An infinite buckled honeycomb sheet of RbH, with a cell of 8.1 bohr and model ions

The sheet has two axes of 8.1 bohr at 120°, and each cell holds Rb at (1/3, 2/3, 0.75) and H at (2/3, 1/3, −0.75), given as two fractions of those axes and a height z in bohr. The atoms are clamped model ions, with Z = 1, r_c = 2.2 for Rb, and Z = 1, r_c = 0 for H (a bare nucleus). They repel as point charges, and attract an electron by −Z[erf(2r/r_c + 2) + erf(2r/r_c − 2)]/2r. Electrons, N = 2 per cell, move in all of three-dimensional space with kinetic energy p²/2 and repulsion 1/r (atomic units). Bound the ground-state energy per cell, e, in the limit of large periodic supercells. Then do the same for a second geometry (checkerboard sheet), with N = 2. That sheet has two perpendicular axes of 7.2 bohr, and each cell holds Rb at (0, 0, 0) and H at (1/2, 1/2, 0), given as two fractions of those axes and a height z in bohr.

Bounds are rounded outwards (lower ones down, upper ones up). Gaps, percentages and bounds on energy differences come from the printed numbers.

From below. Replace the repulsion by erf(r/s)/r with s = 2.8, which is smaller and has a positive Fourier transform. Its energy then lies above its tangent at any reference charge (Onsager). Neutralize each ion by Gaussian clouds ∝ exp(−r²/w²), with the charges Rb 0.6 (w = 3.3) + 0.4 (w = 3.4); H 0.8 (w = 0.66) + 0.2 (w = 1.1). The electrons become independent, and a cloud of charge q adds q erf(r/√(w² + s²))/r to its ion's potential, which makes it short-ranged:

r | 0.8 | 2 | 3 | 5 | 8
Rb | 0.21 | 0.043 | −0.059 | −0.021 | −0.0012
H | −0.87 | −0.16 | −0.048 | −0.0030 | ≈ 0

The constants per cell are −N/(s√π) = −0.4030 for the electrons' self-energy, −0.2908 for the clouds', and 0.0859 from the leftover repulsions Σqq′ erfc(d/√(w² + w′² + s²))/d between sites at distance d. They come from these pairs, at unrounded d:

pair | d | number per cell | energy
Rb–H | 4.911 | 3 | 0.0712
Rb–Rb | 8.100 | 3 | 0.0137
Rb–H | 9.473 | 3 | 0.0008
others | – | – | 0.0002

Neumann walls can only lower the levels, so cut space at a centred slab of thickness 13. Outside it the potential exceeds −0.014, so nothing there lies below the Fermi level, −0.219. Each screened ion's potential is negative from the walls on, so adding its mirror images lowers the potential inside and makes it periodic. Those bands are certified with 1888 cosine and plane waves, where a Schur complement for the others costs 0.027, and on 256 k-points, where concavity in k costs 0.0010. With both allowances they sum to at least −0.4537, and the occupied ones, with all but the farthest waves' part of that complement, are:

band | near k = 0 | sampled range | electrons | energy
1 | −0.236 | −0.236 to −0.219 | 2 | −0.4492
Concavity, the farthest waves and rounding take off another 0.0045.

From above. Take Bloch orbitals that vanish on the walls (1767 waves, periodic parts frozen around each of 81 k-points). Confining the electric field to the slab can only raise its energy (Thomson), which bounds the electrostatics by an Ewald sum over mirror images, whose cores only repel. The freezing damps exchange at separation r by no more than a factor 1 − (r/34)², and what lies beyond is negative and dropped.

trial state | kinetic | ions and Hartree ≤ | exchange ≤ | e ≤ | time
unpolarized | 0.5393 | −0.8141 | −0.4314 | −0.706 | 10 s

The lower bound depends on the clouds as follows, each with its own s. The sums list the three constants in the order above, and gaps are relative to the trial state's exchange energy.

clouds | s | constants + bands | e ≥ | gap to −0.706, over 0.4314 | time
points (w = 0) | 3.3 | −0.3419 − 0.3419 + 0.0220 − 0.4300 | −1.092 | 89% | 46 s
Rb 1 (w = 3.3); H 1 (w = 0.88) | 2.8 | −0.4030 − 0.2878 + 0.0847 − 0.4569 | −1.063 | 83% | 40 s
Rb 0.6 (w = 3.3) + 0.4 (w = 3.4); H 0.8 (w = 0.66) + 0.2 (w = 1.1) | 2.8 | −0.4030 − 0.2908 + 0.0859 − 0.4537 | −1.062 | 83% | 37 s

At fixed clouds, s trades two losses, measured here in the best trial state: the dropped repulsion erfc(r/s)/r, mirror images included, and the energy of the density's fluctuations about its mean.

s | dropped repulsion | fluctuations | constants + bands | e ≥
1.3 | 0.0571 | 0.493 | −0.8680 − 0.4508 + 0.0428 − 0.0390 | −1.315
2 | 0.104 | 0.235 | −0.5642 − 0.3585 + 0.0587 − 0.2329 | −1.097
2.8 | 0.156 | 0.121 | −0.4030 − 0.2908 + 0.0859 − 0.4537 | −1.062
3.5 | 0.201 | 0.0748 | −0.3224 − 0.2500 + 0.1174 − 0.6213 | −1.077
4.2 | 0.248 | 0.0493 | −0.2687 − 0.2193 + 0.1565 − 0.7763 | −1.108

The walls can also be moved in. The spreads are the electrons' uncertified rms z.

slab | potential outside ≥ | e ≥ (Neumann) | spread | e ≤ (Dirichlet) | spread
8 | −0.12 | −1.082 | 1.39 | −0.679 | 1.25
11 | −0.033 | −1.063 | 1.32 | −0.703 | 1.47
13 | −0.014 | −1.062 | 1.30 | −0.706 | 1.56

So −1.062 ≤ e ≤ −0.706, a gap of 0.178 per electron. Per cell it is 83% of the trial exchange energy and 50% of the upper bound's size. Narrowing the slab to 8 costs 0.020 below and 0.027 above. At s = 2.8 the two losses make up 43.8% and 34.0% of the gap, and the band sum's allowances 7.9%, which leaves 14.3% for the rest.

The second sheet. With s = 2.7 and the clouds Rb 1 (w = 3); H 0.8 (w = 0.66) + 0.2 (w = 1.1), the pair terms include 0.0626 from 4 Rb–H at 5.091, 0.0119 from 2 Rb–Rb at 7.200, 0.0001 from 2 H–H at 7.200 and 0.0008 from 2 Rb–Rb at 10.18. In a slab of 11, the floor outside is −0.013 and the bands fill to −0.189:

band | parity | near k = 0 | sampled range | electrons | energy
1 | even in z | −0.221 | −0.221 to −0.189 | 2 | −0.4098
Concavity, the farthest waves and rounding take off another 0.0026.

trial state | kinetic | ions and Hartree ≤ | exchange ≤ | e ≤ | time
unpolarized | 0.5889 | −0.8561 | −0.4593 | −0.726 | 24 s

clouds | s | constants + bands | e ≥ | gap to −0.726, over 0.4593 | time
points (w = 0) | 3.2 | −0.3526 − 0.3526 + 0.0200 − 0.4051 | −1.091 | 79% | 37 s
Rb 1 (w = 3); H 1 (w = 0.88) | 2.7 | −0.4179 − 0.3020 + 0.0769 − 0.4193 | −1.063 | 73% | 36 s
Rb 1 (w = 3); H 0.8 (w = 0.66) + 0.2 (w = 1.1) | 2.7 | −0.4179 − 0.3062 + 0.0755 − 0.4124 | −1.061 | 73% | 35 s

s | dropped repulsion | fluctuations | constants + bands | e ≥
1.2 | 0.0572 | 0.538 | −0.9403 − 0.4797 + 0.0298 − 0.0200 | −1.411
1.9 | 0.111 | 0.243 | −0.5939 − 0.3799 + 0.0456 − 0.1811 | −1.110
2.7 | 0.170 | 0.120 | −0.4179 − 0.3062 + 0.0755 − 0.4124 | −1.061
3.4 | 0.222 | 0.0719 | −0.3319 − 0.2619 + 0.1124 − 0.5955 | −1.077
4.1 | 0.277 | 0.0464 | −0.2752 − 0.2287 + 0.1589 − 0.7700 | −1.115

slab | potential outside ≥ | e ≥ (Neumann) | spread | e ≤ (Dirichlet) | spread
7 | −0.097 | −1.089 | 1.20 | −0.686 | 1.05
9 | −0.036 | −1.066 | 1.17 | −0.718 | 1.22
11 | −0.013 | −1.061 | 1.14 | −0.726 | 1.33

So −1.061 ≤ e ≤ −0.726, a gap of 0.168 per electron. Per formula unit, the second energy minus the first lies between −0.355 and 0.336, though the upper bounds alone differ by −0.020.